Weighted cluster bounds for the Hubbard model on a chain with triangles, four-rings and four sites per cell at n = 9/8

Spin-½ electrons move on an infinite one-dimensional lattice with sites A, B, C and D in each cell. Each cell's bonds, with the far end's cell offset in brackets, are of five types:
  α: A–B, A–D
  β: A–C
  γ: B–C, C–D
  δ: A–A(1)
  ζ: D–B(1)
Coordination numbers are 5 for A, and 3 for B, C and D.

  H = −Σ_bonds t T_ij + Σ_sites U d_i,

with T_ij = Σ_σ (c†_iσ c_jσ + h.c.), n_i = n_i↑ + n_i↓ and d_i = n_i↑ n_i↓. Here t = 1 and U = 1. There are n = 9/8 electrons per site, or 9/2 per cell, and e is the ground-state energy per site. How well do clusters of 2 to 8 sites, and stars, bound e from below?

Bounds are rounded outwards (lower ones down, upper ones up), and levels are rounded down unless marked “about”. Unless stated otherwise, gaps and percentages come from the printed numbers.

Single bonds. Sharing each site's terms equally among its bonds writes H − μ Σ n_i, with μ = 3.5, as a sum of two-site operators h.
  α, 2 per cell (1 = A, 2 = B): h = −T_12 + 0.2 d_1 + (1/3) d_2 − 0.7 n_1 − (7/6) n_2. With N = 0 to 4 electrons the lowest levels are 0, −14/15 − (1/30)√949 ≥ −1.9602, −3.7725, −38/15 − (1/6)√37 ≥ −3.5472 and −3.2.
  β, 1 per cell (1 = A, 2 = C): the same h as α.
  γ, 2 per cell (1 = B, 2 = C): h = −T_12 + (1/3)(d_1 + d_2) − (7/6)(n_1 + n_2). The levels are 0, −13/6, −13/6 − (1/6)√145 ≥ −4.1736, −25/6 and −4.
  δ, 1 per cell (1 = A, 2 = A): h = −T_12 + 0.2(d_1 + d_2) − 0.7(n_1 + n_2). The levels are 0, −1.7, −1.3 − 0.1√401 ≥ −3.3025, −2.9 and −2.4.
  ζ, 1 per cell (1 = D, 2 = B): the same h as γ.
A cell has ⟨Σ n_i⟩ = 4.5, so e ≥ [2 × (−3.7725) − 3.7725 + 2 × (−4.1736) − 3.3025 − 4.1736 + 3.5 × 4.5]/4 = −2.8477.

Stars. Give each site its own terms, with μ = 0.8, and half of each of its bonds. Its neighbours then enter through a single orbital 2, with hopping ½√(Σt²).
  A: Σt² = 5 × 1², so h = −√1.25 T_12 + d_1 − 0.8 n_1, with lowest levels 0, −0.4 − 0.1√141 ≥ −1.5875, −2.8160, −0.7 − 0.3√14 ≥ −1.8225 and −0.6 for N = 0 to 4.
  B and D: Σt² = 3 × 1², so h = −√0.75 T_12 + d_1 − 0.8 n_1, with lowest levels 0, −0.4 − 0.1√91 ≥ −1.3540, −2.3193, −0.7 − 0.2√19 ≥ −1.5718 and −0.6 for N = 0 to 4.
  C: Σt² = 3 × 1², so h = −√0.75 T_12 + d_1 − 0.8 n_1, with lowest levels 0, −0.4 − 0.1√91 ≥ −1.3540, −2.3193, −0.7 − 0.2√19 ≥ −1.5718 and −0.6 for N = 0 to 4.
So e ≥ [−2.8160 + 2 × (−2.3193) − 2.3193 + 0.8 × 4.5]/4 ≥ −1.5435.

Upper bounds come from trial states. Uncorrelated sites, filled at random so as to minimize just the on-site terms, have energy 0.125. A Hartree–Fock state with no appreciable local spins and about equal densities on equivalent sites gives e ≤ −1.1638. Matrix-product states of bond dimension 16, 40 and 100 give e ≤ −1.1083, −1.1505 and −1.1617. A gap is the distance from a lower bound to −1.1638, relative to the energy 0.125 + 1.1638 = 1.2888 gained over the uncorrelated sites.

Anderson's clusters. Averaging a ground state over the lattice's symmetries keeps its energy and gives equivalent terms equal means. The equivalent sites are B ~ D. So if a cluster operator h has the same total coefficient, for each type of term, as one cell of H − μ Σ n_i, then 4e − 4.5μ = ⟨h⟩, which is at least the lowest level λ of h over all sectors of particle number and Sᶻ. Each bound has its own best μ, and a cluster's means refer to a mixture of the lowest states of h with the right density. Several clusters (I, II, …) may share h, and then their λ add. In equal sharing, each of them counts once for every symmetric copy that it has per cell. The table gives the lower bound on e when each total is shared equally, and when the shares are optimized. Sites are named by position, so B1 is site B of cell 1.
row | sites | shape | bonds | largest sector | equal weights | optimized | gap | seconds
(a) | A0 B0 C0; A0 D0 B1; A0 D0 A1 | triangle; path; path | 1α 1β 1γ; 1α 1ζ; 1α 1δ | 9 | −2.1076 | −1.7709 | 47% | 0.1
(b) | A0 B0 C0; C0 D0 B1; A0 D0 A1 | triangle; path; path | 1α 1β 1γ; 1γ 1ζ; 1α 1δ | 9 | −2.0645 | −1.7304 | 44% | 0.2
(c) | A0 C0 D0 B1; A0 D0 A1 B1 | triangle, one dangling site; 4-ring | 1α 1β 1γ 1ζ; 2α 1δ 1ζ | 36 | −1.7354 | −1.5759 | 32% | 0.2
(d) | A0 C0 D0 B1; A0 C0 D0 A1 | triangle, one dangling site; triangle, one dangling site | 1α 1β 1γ 1ζ; 1α 1β 1γ 1δ | 36 | −1.7643 | −1.6062 | 34% | 0.2
(e) | A0 C0 D0 A1 B1 | triangle, 4-ring | 2α 1β 1γ 1δ 1ζ | 100 | −1.6497 | −1.5192 | 28% | 0.1
(f) | A0 C0 D0 A1 B1 C1 | two triangles, 4-ring | 2α 2β 2γ 1δ 1ζ | 400 | −1.4452 | −1.4452 | 22% | 0.1
(g) | A0 B0 C0 D0 A1 B1 | two triangles, 4-ring | 3α 1β 2γ 1δ 1ζ | 400 | −1.4525 | −1.4002 | 18% | 0.6
(h) | A0 B0 C0 D0 A1 B1 C1 | three triangles, 4-ring | 3α 2β 3γ 1δ 1ζ | 1225 | −1.4189 | −1.3771 | 17% | 1
(i) | A0 D0 A1 B1 C1 D1 A2 | two triangles, 4-ring, one dangling site | 3α 1β 2γ 2δ 1ζ | 1225 | −1.4508 | −1.3127 | 12% | 2
(j) | A0 B0 C0 D0 A1 B1 C1 D1 | four triangles, 4-ring | 4α 2β 4γ 1δ 1ζ | 4900 | −1.3772 | −1.3391 | 14% | 8
With equal weights (i) loses to some smaller cluster. Optimized, (i) with 7 sites beats every equal-weight row. At equal size, optimized (i) beats (h) despite having fewer bonds.

Number the sites as listed, from 1. Row (a) has bonds α 12, β 13, γ 23 in I, α 12, ζ 23 in II and α 12, δ 13 in III. Its optimized weights, at μ = 2.12, round to
  h on I = −1.19 T_12 − T_13 − 2 T_23 + 0.04 d_1 + 1.08 d_2 + d_3 − 0.63 n_1 − 2.91 n_2 − 2.12 n_3.
  h on II = −0.42 T_12 − T_23 − 0.02 d_1 + 0.64 d_2 + 0.3 d_3 + 0.09 n_1 − 0.89 n_2 − 0.54 n_3.
  h on III = −0.39 T_12 − T_13 + 0.65 d_1 + 0.33 d_3 − 0.02 d_2 − 0.96 n_1 − 0.62 n_3 + 0.1 n_2.
With 0, 1, 2, … electrons the lowest levels are about 0.00, −5.09, −9.79, −9.837, −9.839, −9.76, −9.20 on I; 0.00, −1.79, −3.332, −3.334, −3.335, −2.63, −1.76 on II; 0.00, −1.85, −3.453, −3.453, −3.450, −2.81, −2.00 on III. The proved minima give e ≥ [−9.8394 − 3.3347 − 3.4530 + 2.12 × 4.5]/4 ≥ −1.7718. A separate certificate, not shown, has less rounded coefficients, and its own minima over all particle numbers give −1.7709.

Row (c) has bonds α 13, β 12, γ 23, ζ 34 in I and α 12 34, δ 13, ζ 24 in II. Its optimized weights, at μ = 1.66, round to
  h on I = −1.1 T_13 − T_12 − 2 T_23 − 0.79 T_34 + 0.08 d_1 + 1.79 d_3 + 0.25 d_4 + d_2 − 0.78 n_1 − 3.08 n_3 − 0.34 n_4 − 1.66 n_2.
  h on II = −0.9(T_12 + T_34)/2 − T_13 − 0.21 T_24 + 0.92(d_1 + d_3)/2 − 0.04(d_2 + d_4)/2 − 0.88(n_1 + n_3)/2 + 0.1(n_2 + n_4)/2.
The levels are about 0.00, −5.09, −9.57, −10.23, −10.776, −10.781, −10.70, −9.86, −8.60 on I; 0.00, −1.58, −2.990, −2.993, −2.994, −2.995, −2.991, −1.91, −0.68 on II. The proved minima give e ≥ [−10.7815 − 2.9948 + 1.66 × 4.5]/4 ≥ −1.5766. A separate certificate with less rounded coefficients gives −1.5759.

Row (e) has bonds α 13 45, β 12, γ 23, δ 14, ζ 35. Its optimized weights, at μ = 1.15, round to
  h = −1.61 T_13 − 0.39 T_45 − T_12 − 2 T_23 − T_14 − T_35 + 0.74 d_1 + 0.26 d_4 + 1.8 d_3 + 0.2 d_5 + d_2 − 1.07 n_1 − 0.08 n_4 − 2.53 n_3 + 0.23 n_5 − 1.15 n_2.
The levels are about 0.00, −5.05, −9.58, −10.42, −11.12, −11.248, −11.254, −10.34, −9.19, −7.33, −5.20. The proved minimum gives e ≥ [−11.2539 + 1.15 × 4.5]/4 ≥ −1.5198. A separate certificate with less rounded coefficients gives −1.5192.

Row (g) has bonds α 12 14 56, β 13, γ 23 34, δ 15, ζ 46. In its certificate, at μ = 1.22, h is the sum over rows of the coefficient times the average of the operators.
operators | equal share | mean at equal shares (uncertified) | optimized coefficient, rounded
T_ij on α bonds, total −2:
  T_12 | 1/3 | 0.56 | −0.53
  T_14 | 1/3 | 0.09 | −1.07
  T_56 | 1/3 | 0.73 | −0.4
T_ij on γ bonds, total −2:
  T_23 | 1/2 | 1.10 | −0.8
  T_34 | 1/2 | 1.13 | −1.2
d_i on A, total 1:
  d_1 | 1/2 | 0.22 | 0.75
  d_5 | 1/2 | 0.42 | 0.25
d_i on B and D, total 2:
  d_2 | 1/3 | 0.23 | −0.06
  d_4 | 1/3 | 0.31 | 1.82
  d_6 | 1/3 | 0.35 | 0.24
n_i on A, total −1.22:
  n_1 | 1/2 | 0.97 | −1.1
  n_5 | 1/2 | 1.32 | −0.12
n_i on B and D, total −2.44:
  n_2 | 1/3 | 1.10 | −0.32
  n_4 | 1/3 | 1.16 | −1.76
  n_6 | 1/3 | 1.24 | −0.36
The terms that leave no choice add −T_13 − T_15 − T_46 + d_3 − 1.22 n_3.
The levels are about 0.00, −3.94, −7.55, −8.68, −9.70, −10.46, −11.091, −11.091, −11.076, −10.23, −9.14, −7.58, −5.76. The proved minimum gives e ≥ [−11.0912 + 1.22 × 4.5]/4 = −1.4003. A separate certificate with less rounded coefficients gives −1.4002. Equal weights let ⟨T_56⟩ exceed ⟨T_14⟩ by 0.64, and the optimum brings both to about 0.38.

Reweighting (g) gains 0.0523, or 18% of its gap at equal weights. By the unrounded bounds of separate runs, reweighting only T_ij gives 41% of that gain, only d_i gives 32% and only n_i gives 30%. Reweighting all but T_ij gives 38%, all but d_i gives 87% and all but n_i gives 80%.

The gap 0.2364 of (g) splits among the terms of H by the difference of their uncertified means:
term | coefficient per site | mean in the bound | in the best trial state | part of the gap
T_ij on α bonds | −0.5 | 0.3768 | 0.5018 | −0.0625
T_ij on β bonds | −0.25 | 0.6817 | 0.6926 | −0.0027
T_ij on γ bonds | −0.5 | 1.1258 | 1.0066 | 0.0596
T_ij on δ bonds | −0.25 | 1.6861 | 0.9804 | 0.1764
T_ij on ζ bonds | −0.25 | 1.3707 | 1.2357 | 0.0338
d_i on A | 0.25 | 0.3067 | 0.3053 | −0.0004
d_i on B and D | 0.5 | 0.2974 | 0.3504 | 0.0265
d_i on C | 0.25 | 0.2413 | 0.2639 | 0.0057

Result: −1.3127 ≤ e ≤ −1.1638, a gap of 12%. The lower bound comes from row (i), by a separate certificate that is not shown.